Shifting the density of four strictly correlated atoms on 7 sites of a triangular lattice

A finite lattice model has four atoms, at most one per site. Along two unit vectors at 60°, the sites are A (2,0), B (0,1), C (1,1), D (2,1), E (0,2), F (1,2), G (2,2):

     A
  B C D
   E F G

The soft-core pair energy 100/(1 + r⁶/8) is rounded to w = 89, 23, 11, 2 at squared distances r² = 1, 3, 4, 7. For 0 ≤ x ≤ 0.85 the mean occupations are ρ = A 0.4, B 0.25, C 1 − x, D 0.8, E 0.5, F 0.9, G 0.15 + x. A plan is a mixture of configurations (lists of occupied sites) with these means, and V(x) is the least mean repulsion of any plan.

The pair energies are
   B  C  D  E  F  G
A 23 89 89 11 23 11
B    89 11 89 23  2
C       89 89 89 23
D          23 89 89
E             89 11
F                89

Lower bounds. For a potential u on the sites, let c be the least of repulsion minus summed u over the 35 configurations. Averaging over a plan gives V(x) ≥ c + Σ u_i ρ_i(x), a line of slope u_G − u_C. Each u below is optimal at the stated x, and a configuration that attains c is in brackets.
1. At x = 0, u = (78, 0, 222, 156, 78, 168, 12) has c = 468 − 624 = −156 (ACDF) and Σuρ = 570 − 210x, so V ≥ 414 − 210x.
2. At x = 0.85, u = (87, 0, 165, 243, 87, 243, 153) has c = 324 − 660 = −336 (ADEF) and Σuρ = 679.35 − 12x, so V ≥ 343.35 − 12x.
3. Lines 1 and 2 cross at x ≈ 0.36, where u = (24, 0, 168, 168, 78, 222, 78) has c = 324 − 492 = −168 (ACFG) and Σuρ = 562.5 − 90x, so V ≥ 394.5 − 90x.
4. Lines 1 and 3 cross at x ≈ 0.16, where u = (78, 0, 222, 222, 78, 222, 78) has c = 468 − 744 = −276 (ACDF) and Σuρ = 681.3 − 144x, so V ≥ 405.3 − 144x.
5. Lines 2 and 3 cross at x ≈ 0.66, where u = (75, 0, 165, 231, 87, 231, 141) has c = 324 − 624 = −300 (ADEF) and Σuρ = 652.35 − 24x, so V ≥ 352.35 − 24x.
6. Lines 1 and 4 cross at x ≈ 0.13, where u = (78, 0, 222, 168, 78, 168, 24) has c = 468 − 636 = −168 (ACDF) and Σuρ = 581.4 − 198x, so V ≥ 413.4 − 198x.
7. Lines 3 and 5 cross at x ≈ 0.64, where u = (21, 0, 165, 168, 78, 222, 78) has c = 324 − 489 = −165 (ADEF) and Σuρ = 558.3 − 87x, so V ≥ 393.3 − 87x.

Upper bounds. At both ends, and wherever the highest line changes, a plan attains it:
x = 0: 0.35 CDEF + 0.25 BCDF + 0.2 ACDF + 0.1 ACEG + 0.05 ACEF + 0.05 ACFG costs 0.35·468 + 0.25·390 + 0.2·468 + 0.1·234 + 0.05·390 + 0.05·324 = 414.
Lines 1 and 6, x = 0.6/12 = 0.05: 0.35 CDEF + 0.25 BCDF + 0.15 ACDF + 0.1 ACEG + 0.1 ACFG + 0.05 ADEF costs 0.35·468 + 0.25·390 + 0.15·468 + 0.1·234 + 0.1·324 + 0.05·324 = 403.5.
Lines 6 and 4, x = 8.1/54 = 0.15: 0.25 BCDF + 0.25 CDEF + 0.2 ACFG + 0.15 ADEF + 0.1 CDEG + 0.05 ACDF costs 0.25·390 + 0.25·468 + 0.2·324 + 0.15·324 + 0.1·324 + 0.05·468 = 383.7.
Lines 4 and 3, x = 10.8/54 = 0.2: 0.25 BCDF + 0.2 ACFG + 0.2 ADEF + 0.2 CDEF + 0.1 CDEG + 0.05 CDFG costs 0.25·390 + 0.2·324 + 0.2·324 + 0.2·468 + 0.1·324 + 0.05·468 = 376.5.
Lines 3 and 7, x = 1.2/3 = 0.4: 0.25 BCDF + 0.25 CDFG + 0.2 ADEF + 0.2 AEFG + 0.1 CDEG costs 0.25·390 + 0.25·468 + 0.2·324 + 0.2·234 + 0.1·324 = 358.5.
Lines 7 and 5, x = 40.95/63 = 0.65: 0.25 BDFG + 0.25 CDFG + 0.2 ADEF + 0.2 AEFG + 0.1 CDEG costs 0.25·303 + 0.25·468 + 0.2·324 + 0.2·234 + 0.1·324 = 336.75.
Lines 5 and 2, x = 9/12 = 0.75: 0.25 BDFG + 0.25 CDFG + 0.2 AEFG + 0.1 ADEF + 0.1 ADEG + 0.1 DEFG costs 0.25·303 + 0.25·468 + 0.2·234 + 0.1·324 + 0.1·234 + 0.1·390 = 334.35.
x = 0.85: 0.25 BDFG + 0.2 AEFG + 0.2 DEFG + 0.15 CDFG + 0.1 ADEG + 0.1 ADFG costs 0.25·303 + 0.2·234 + 0.2·390 + 0.15·468 + 0.1·234 + 0.1·390 = 333.15.
Mixing neighbouring plans attains it in between, so V is exact throughout. Its greatest sag below its end-to-end chord is 18.48, and relative to that the largest gap was 126% with 2 lines, 11% with 3, 6.1% with 4, 5.3% with 5 and 3.9% with 6.

At a kink two potentials are optimal, so their difference stops a combination of counts n from fluctuating:
x | slope | in every optimal plan
0.05 | −210 → −198 | n(DG) = 1
0.15 | −198 → −144 | n(DFG) = 2
0.2 | −144 → −90 | n(ACD) = 2
0.4 | −90 → −87 | n(AC) = 1
0.65 | −87 → −24 | 7n(DG) + 6n(A) + n(EF) = 15, and also n(ABC) = 1
0.75 | −24 → −12 | n(BCE) = 1
For any bias b between −87 and −24, V(x) − bx is least at x = 0.65.